Quantum bond vibrations in a C₂₁H₁₅⁻ skeleton with two six-membered rings, one seven-membered ring and one eight-membered ring

In a Su–Schrieffer–Heeger model without Coulomb terms, 22 π electrons in all, each of spin ½, move on 21 carbon atoms, bonded along 1–2–3–4–5–6–7–8–9–10–11–12–1, 5–10, 6–16–15–14–13–7, 14–21–20–19–18–17–15. The one-electron matrix h has −t on each of the 24 bonds, and each t is the coordinate of its own untruncated oscillator, with the potential (t − 1)²/κ and the quantum ω. In units of an unstrained bond's hopping, κ = 0.8 and ω = 0.1. Enclose the ground energy E, counted from the free oscillators' zero-point energy.

Bounds are rounded outwards (lower ones down, upper ones up), and both terms of a bond's energy are rounded so as to lower it. The tables' gaps come from the printed numbers.

At t = 1, det(x + h) = x(x² − 2)(x¹⁸ − 22x¹⁶ + 199x¹⁴ − 962x¹² − 2x¹¹ + 2700x¹⁰ + 26x⁹ − 4463x⁸ − 120x⁷ + 4192x⁶ + 242x⁵ − 2021x⁴ − 206x³ + 385x² + 56x − 7). The occupied Hückel levels are −2.474, −2.158, −1.822, −1.595, −1.526, −1.414, −1.249, −1.035, −0.672, −0.082, 0, which before rounding give −28.056. A Lewis structure that doubles 1–12, 3–4, 5–6, 7–13, 8–9, 10–11, 14–21, 15–16, 17–18, 19–20, at t = 1.8, gives E ≤ −10·2.8 = −28.

At any geometry the electrons' energy is at least −tr|X| + μ, with X = h − μ, and tr|X| ≤ tr(A + XA⁻¹X)/2 for every matrix A > 0. That is quadratic in the t's, so H lies above a set of softened harmonic oscillators. For μ = 0 and a diagonal A, each atom adds −A/2. A bond gains −ct², with c the mean of 1/A on its two atoms, and its ground energy is −c/(1 − κc) + (ω/2)(√(1 − κc) − 1).
A = 2.3, as in McClelland's bound, gives E ≥ −21·1.15 − 24(0.6667 + 0.0097) = −40.3836. Better, take A = 2.2 on the 15 atoms with two bonds and 2.6 on the six atoms with three bonds:
ten bonds of type 2–2: c = 5/11, 1 − κc = 7/11, energy −0.7143 − 0.0102
ten bonds of type 2–3: c = 60/143, 1 − κc = 95/143, energy −0.6316 − 0.0093
four bonds of type 3–3: c = 5/13, 1 − κc = 9/13, energy −0.5556 − 0.0084
So E ≥ −(15·2.2 + 6·2.6)/2 − 10·0.7245 − 10·0.6409 − 4·0.564 = −40.21.

From above, relaxing the bonds to t = 1 + κp, with p the bond order, moves the levels to −3.57, −3.13, −2.70, −2.38, −2.26, −2.12, −1.82, −1.51, −1.06, −0.36, 0.10, at an elastic cost of 6.853. From the unrounded levels, that determinant gives E ≤ −34.776, and mixing in states with one phonon and one electron–hole pair gives E ≤ −34.876 (30 ms). The unrounded levels' HOMO–LUMO gap goes from 0.263 to 0.399. The tables give upper minus lower bound relative to the upper bound's gain over Hückel, here 6.820. The choice A = |X|, with μ at the Fermi level, makes the inequality exact at one geometry. At the relaxed one its diagonal is 1.91, 1.92, 1.93, 1.89, 2.16, 2.26, 2.29, 1.92, 1.98, 2.21, 1.88, 1.94, 1.85, 2.27, 2.27, 1.86, 1.80, 2.00, 1.81, 2.00, 1.79. The first two rows are worked above, and the last bound is a separate certificate with a full matrix A.
A | E ≥ | gap
a number | −40.3836 | 81%
by number of bonds | −40.21 | 78%
|X| with every t ≈ 1.47 | no bound: the oscillators are unstable | undefined
|X| at the relaxed geometry | no bound: the oscillators are unstable | undefined
optimized (50 ms) | −35.364 | 7.2%

The optimized A leaves frequencies of 0.19 to 0.83 times ω. Against the determinant it loses 0.588, 18% of that in the potential's minimum and 82% in zero-point energy, while the phonon admixture gains 0.100. Uncertified:
bonds | Hückel p | relaxed t | mean t in the lower bound
1–2 | 0.67 | 1.65 | 1.57
1–12 | 0.56 | 1.33 | 1.40
2–3 | 0.57 | 1.33 | 1.40
3–4 | 0.68 | 1.65 | 1.58
4–5 | 0.52 | 1.32 | 1.37
5–6 | 0.53 | 1.47 | 1.42
5–10 | 0.47 | 1.42 | 1.40
6–7 | 0.46 | 1.38 | 1.39
6–16, 7–13 | 0.60 | 1.42 | 1.45
7–8 | 0.55 | 1.47 | 1.43
8–9 | 0.69 | 1.53 | 1.57
9–10 | 0.59 | 1.51 | 1.46
10–11 | 0.49 | 1.30 | 1.36
11–12 | 0.69 | 1.66 | 1.59
13–14 | 0.61 | 1.54 | 1.52
14–15 | 0.44 | 1.34 | 1.35
14–21 | 0.54 | 1.38 | 1.38
15–16 | 0.62 | 1.55 | 1.52
15–17 | 0.54 | 1.37 | 1.37
17–18 | 0.68 | 1.58 | 1.56
18–19 | 0.62 | 1.47 | 1.47
19–20 | 0.63 | 1.49 | 1.47
20–21 | 0.67 | 1.56 | 1.56

one change | range of relaxed t | E ≥, relaxed A | E ≥, optimized A | E ≤ | gap
ω = 0.03 | as above | unstable | −35.014 | −34.808 | 3.1%
ω = 0.3 | as above | unstable | −36.228 | −35.036 | 17%
ω = 0.5 | as above | unstable | −36.986 | −35.165 | 26%
ω = 1 | as above | unstable | −38.665 | −35.416 | 44%
κ = 0.1 | 1.04 to 1.07 | −28.982 | −28.979 | −28.907 | 8.5%
κ = 0.2 | 1.09 to 1.14 | −29.909 | −29.895 | −29.757 | 8.1%
κ = 0.3 | 1.13 to 1.22 | −30.839 | −30.808 | −30.607 | 7.9%
κ = 1.2 | 1.37 to 2.07 | unstable | −39.059 | −38.373 | 6.6%
κ = 1.5 | 1.42 to 2.37 | unstable | −41.875 | −41.038 | 6.4%